Consistent marginals for the spin-(3/2, 1) Heisenberg chain

Each cell n ∈ ℤ has spins aₙ and bₙ of lengths 3/2 and 1 (ħ = 1), and

H = Σₙ [aₙ·bₙ + bₙ·aₙ₊₁].

Bound the ground-state energy per cell, e, by requiring a cluster's density matrix to look translation invariant.

Gaps and percentages come from the printed, rounded numbers, unless stated otherwise.

On the consecutive sites a₁, b₁, a₂, b₂, a₃ (written a₁…a₃), sharing each term equally among its copies gives

K = (1/2) (a₁·b₁ + a₂·b₂ + b₁·a₂ + b₂·a₃),

whose translates add up to H. The lowest sectors of K begin at −3.351 for total spin ½ (15 multiplets), −3.659 for 3/2 (24) and −3.9364 for 5/2 (24). So e ≥ −3.9364 (bounds are verified and rounded outwards). Averaged over translations, the true state has the same reduced density matrix (marginal) on a₁b₁a₂ and a₂b₂a₃, and minimizing ⟨K⟩ under that condition raises the bound to −3.9253. To see what matters, each row below requires one more operator to have the same mean on all its copies in the cluster. Each was picked for its gain and simplicity, from up to 13 tried at that step.

operator | copies' means in the previous optimal density matrix | e ≥ | part of the full gain so far | lost if only this row is dropped (from unrounded values)
aₙ·bₙ | −2.06, −1.88 | −3.9265 | 89% | 38%
{aₙ·aₙ₊₁, aₙ₊₁·bₙ} (anticommutator) | −8.27, −8.46 | −3.9256 | 97% | 4%
aₙ·aₙ₊₁ | 2.087, 2.083 | −3.9255 | 98% | 1%

The multipliers of these conditions add terms that cancel between translates. Rounded, they give the certificate

K′ = 0.4 a₁·b₁ + 0.6 a₂·b₂ + 0.5 b₁·a₂ + 0.5 b₂·a₃ + 0.02 {a₁·a₂, a₂·b₁} − 0.02 {a₂·a₃, a₃·b₂} + 0.06 a₁·a₂ − 0.06 a₂·a₃.

The lowest sectors of K′ begin at −3.389 for total spin ½, −3.674 for 3/2 and −3.9255 for 5/2. So e ≥ −3.9255. The full −3.9253 uses all the conditions, in a separate certificate.

Matrix-product states of bond dimension χ give e ≤ −3.769 (χ = 2), −3.846 (χ = 4) and −3.861 (χ = 8 to 32). The best product state found has −3.000, so the correlation energy is about 0.861. The table's three lower bounds impose no condition, equal means for the terms of H, and equal marginals. The gap from the third to −3.861 is given relative to the correlation energy.

best cluster tried of each length | states | no condition | terms of H | marginals | gap | time
a₁b₁a₂ | 48 | −4 | −4 | −4 | 16% | 0.05 s
a₁…b₂ | 144 | −4.128 | −4 | −4 | 16% | 0.1 s
a₁…a₃ | 576 | −3.9364 | −3.926 | −3.9253 | 7.5% | 0.3 s
a₁…b₃ | 1728 | −4.029 | −3.925 | −3.899 | 4.4% | 0.5 s
a₁…a₄ | 6912 | −3.912 | −3.899 | −3.875 | 1.6% | 5 s

Hence −3.875 ≤ e ≤ −3.861. The lower bound comes from the marginals on a₁…a₄, by a separate certificate that is not printed. On a₁…a₄, operators outside H close 63% of the gap left at −3.899.

uncertified mean | optimum on 5 spins | on 7 | trial state
aₙ·bₙ | −1.963 | −1.937 | −1.931
bₙ·aₙ₊₁ | −1.963 | −1.937 | −1.931
{aₙ·aₙ₊₁, aₙ₊₁·bₙ} | −8.358 | −8.007 | −7.859
aₙ·aₙ₊₁ | 2.086 | 1.996 | 1.953

The optimum has entropy 2.58 bits on a₁…a₃ but 2.65 on a₁b₁a₂, a drop that no translation-invariant state can have. On a₁…a₄ the drop is 0.058 bits.